The transverse-field Ising model on a 10-site fragment of the honeycomb lattice, at Γ = 4

With Pauli matrices on 10 sites, H = C − Γ Σ Xᵢ and C = Σ J ZᵢZⱼ over 9 bonds:
J = −1 on 1–2, 2–3, 3–5, 4–6, 5–6, 5–8, 6–9, 7–8, 7–10
Bound the lowest energy E₀.

Bounds are rounded outwards (lower ones down, upper ones up), and the values g(b) are rounded down before they are summed. Errors come from the printed bounds.

C is least, −9, in 2 configurations, such as all up. So −9 − 10×4 = −49 ≤ E₀ ≤ −40, the energy with every X = 1. Give each site half of its bonds' energy, of size at most ½Σ|J|. Xᵢ anticommutes with that, so E₀ ≥ −4×√(4² + 0.5²) − 4×√(4² + 1²) − 2×√(4² + 1.5²) ≥ −41.161.

No off-diagonal element is positive, so E₀ ≥ min Hψ/ψ over configurations, for any ψ > 0 (Barta). Take ψ = r^(C/2) with r = 0.884. If flipping site i raises C by 2bᵢ, then Hψ/ψ = Σ g(bᵢ) with g(b) = −b/2 − 4×0.884ᵇ, which is at least −4.264 at b = 3, −4.126 at 2, −4.036 at 1, −4 at 0, −4.025 at −1, −4.119 at −2, −4.291 at −3. The worst configuration at each value of C:
C | configurations | down spins of the worst | Hψ/ψ
−9 | 2 | {} | 2g(3) + 4g(2) + 4g(1) ≥ −41.176
−7 | 18 | {1} | 2g(3) + 3g(2) + 3g(1) + g(0) + g(−1) ≥ −41.039
−5 | 72 | {2} | 2g(3) + 2g(2) + 3g(1) + g(0) + g(−1) + g(−2) ≥ −41.032
−3 | 168 | {6} | 4g(2) + 3g(1) + 2g(−1) + g(−3) ≥ −40.953
−1 | 252 | {2,7} | 2g(3) + 2g(1) + 2g(0) + 2g(−1) + 2g(−2) ≥ −40.888
1 | 252 | {4,5,9} | 2g(2) + 2g(1) + 2g(0) + 2g(−1) + 2g(−3) ≥ −40.956
3 | 168 | {1,2,3,6,8} | g(2) + 2g(1) + 2g(0) + 2g(−1) + g(−2) + 2g(−3) ≥ −40.949
5 | 72 | {2,4,5,9} | g(2) + g(1) + g(0) + 3g(−1) + 2g(−2) + 2g(−3) ≥ −41.057
7 | 18 | {1,3,6,8} | g(1) + g(0) + 3g(−1) + 3g(−2) + 2g(−3) ≥ −41.05
9 | 2 | {2,4,5,7,9} | 4g(−1) + 4g(−2) + 2g(−3) ≥ −41.158
So Barta's bound is E₀ ≥ −41.176.

The eigenvector certifies −40.56524 ≤ E₀ ≤ −40.56523. It has mean X ≈ 0.99, and weight ≈ 0.0061 on the 2 minima of C. Optimized Barta and Rayleigh bounds, with sizes counted after symmetry, and errors from that upper end relative to the 0.56523 that it gains below −40:
  log ψ ∝ C (1 parameter): −41.167 (106%) and −40.5627 (0.45%)
  a weight per bond (5 parameters): −41.135 (101%) and −40.5627 (0.45%)
  + ZᵢZⱼ at distance 2 (11 parameters): −40.626 (11%) and −40.56519 (<0.01%)
  + all ZᵢZⱼ (22 parameters): −40.582 (3.0%) and −40.56523 (<0.01%)
  + any function of each bᵢ (24 parameters, 0.1 s): −40.5700 (0.84%) and −40.56523 (<0.01%)
Minimizing ⟨H⟩ subject only to ⟨O†O⟩ ≥ 0 needs no enumeration. It gives −40.5704 (0.91%; 72 moments) with O spanned by 1 and single Paulis, −40.5704 (0.91%; 113 moments) with bond ZZ too and −40.56525 (<0.01%; 469 moments, 0.2 s) with all bond strings.

The two simple lower bounds at other fields, each retuned:
Γ | anticommutation ≥ | r | Barta ≥ | E₀ ≤
0.25 | −9.41 | 0.39 | −9.58 | −9.20
1 | −13.74 | 0.651 | −13.86 | −12.46
3 | −31.53 | 0.8496 | −31.54 | −30.75
10 | −100.48 | 0.9513 | −100.48 | −100.22